Freezing one spin at a time: a lower bound for a seven-site cluster with 17 bonds in the Hubbard model

The seven sites have one orbital each, and the 17 bonds are 1–2–3–4–5–6, 1–5, 1–6, 1–7, 2–4, 2–6, 2–7, 3–5, 3–6, 3–7, 4–6, 4–7 and 5–7. The Hamiltonian is H = −t Σ hᵢⱼ + U Σ nᵢ↑nᵢ↓, where hᵢⱼ = Σσ (c†ᵢσ cⱼσ + h.c.) hops along a bond. Here t = 1 and U = 2, so energies are in units of t.

We bound E₀, the lowest energy of this finite lattice model with eight electrons, from below using only 7×7 matrices.

Bounds are rounded outwards (lower ones down, upper ones up, after a tiny safety margin that can shift even round values), unless marked “about”. Gaps and percentages come from the printed numbers.

The one-electron levels are −4.881, −0.365, 0 (twice), 1, 2 and 2.246, so eight free electrons close a shell below a gap of 1.000. Minimizing the one-body part and the interaction separately gives about −8.49. From above, the best determinant found gives −5.684 and a Lanczos vector of spin 0 over 1225 determinants gives E₀ ≤ −6.077, a correlation energy of 0.393.

Every multiplet has a state with four electrons of each spin. Write H = H↑ + H↓, where H↑ has the up spins' one-body terms and half of the interaction. The down electrons don't move in H↑ (a Falicov–Kimball model), so its minimum is found by freezing them on four sites, raising those by 1, and filling the lowest four levels. H↓ has the same minimum. There are 35 patterns, in 8 symmetry classes, and all were bounded in interval arithmetic in <0.01 s. A bond is cut if just one of its ends holds a frozen electron.

frozen on | equivalent patterns | bonds cut | moving electrons there | energy ≥
{2, 3, 4, 6} | 4 | 8 | 1.59 | −3.4550
{2, 3, 4, 5} | 2 | 10 | 1.85 | −3.3167
{1, 2, 3, 4} | 4 | 11 | 1.82 | −3.3127
{1, 2, 3, 6} | 8 | 9 | 1.79 | −3.1816
{2, 3, 5, 6} | 8 | 10 | 1.97 | −3.1157
{1, 2, 3, 5} | 4 | 11 | 2.02 | −3.0544
{1, 2, 5, 6} | 4 | 9 | not unique | −2.7339
{2, 5, 6, 7} | 1 | 12 | not unique | −2.6737

With {2, 3, 4, 6} frozen, the filled levels are −4.326, 0, 0.382 and 0.489, and the next is 2.000. No pattern cuts fewer than its eight bonds. Before rounding, the filled levels add up to the table's first energy, so E₀ ≥ 2×(−3.4550) = −6.9100. That closes 65% of the distance from −8.49 to the upper bound and leaves 212% of the correlation energy.

Nothing yet makes the frozen and the moving electrons share one density, as the two spins do at Sᶻ = 0 in any multiplet. Adding Σ wᵢ(nᵢ↑ − nᵢ↓) to H↑ and subtracting it from H↓ leaves H unchanged, and keeps the halves mirror images. A moving electron now pays wᵢ and a frozen one −wᵢ. The table gives mean densities per spin and site for the pattern above, each rounded on its own, and tuned values of w, with w₁ = 0.

equivalent sites | frozen | moving | trial state | w
1 | 0 | 0.80 | 0.63 | 0
2, 5, 6, 7 | 1/2 | 0.65 | 0.65 | −0.01
3, 4 | 1 | 0.30 | 0.39 | −0.23

lowest patterns now | bonds cut | filled levels' sum ≥ | Σw over the pattern | energy ≥
{1, 2, 3, 6} | 9 | −3.3966 | −0.25 | −3.1466
{2, 3, 4, 6} | 8 | −3.6239 | −0.48 | −3.1439
{1, 2, 5, 6} | 9 | −3.1666 | −0.03 | −3.1366
{2, 5, 6, 7} | 12 | −3.0881 | −0.04 | −3.0481
{2, 3, 5, 6} | 10 | −3.3054 | −0.26 | −3.0454
{1, 2, 3, 4} | 11 | −3.5023 | −0.47 | −3.0323

So E₀ ≥ 2×(−3.1466) = −6.2932, and the gap shrinks by 74%, to 55% of the correlation energy. For other U and electron numbers N the same steps give:

U | N | a lowest pattern at w = 0 | bonds cut | E₀ ≥ | with tuned w | E₀ ≤ (determinant)
−4 | 8 | {1, 2, 5, 6} | 9 | −22.251 | −21.864 | −20.719
0.5 | 8 | {2, 3, 4, 6} | 8 | −9.517 | −9.315 | −9.283
4 | 8 | {2, 3, 4, 6} | 8 | −4.008 | −3.423 | −1.790
8 | 8 | {2, 3, 4, 6} | 8 | 0.830 | 1.362 | 2.956
16 | 8 | {2, 3, 4, 6} | 8 | 9.385 | 9.884 | 11.120
2 | 2 | {1} | 4 | −9.594 | −9.514 | −9.471
2 | 4 | {2, 6} | 8 | −9.967 | −9.656 | −9.338
2 | 6 | {2, 3, 5} | 11 | −9.389 | −9.045 | −8.360
2 | 10 | {1, 2, 5, 6, 7} | 8 | −2.001 | −1.548 | −1.252
2 | 12 | {1, 2, 3, 4, 5, 6} | 5 | 5.587 | 5.699 | 5.755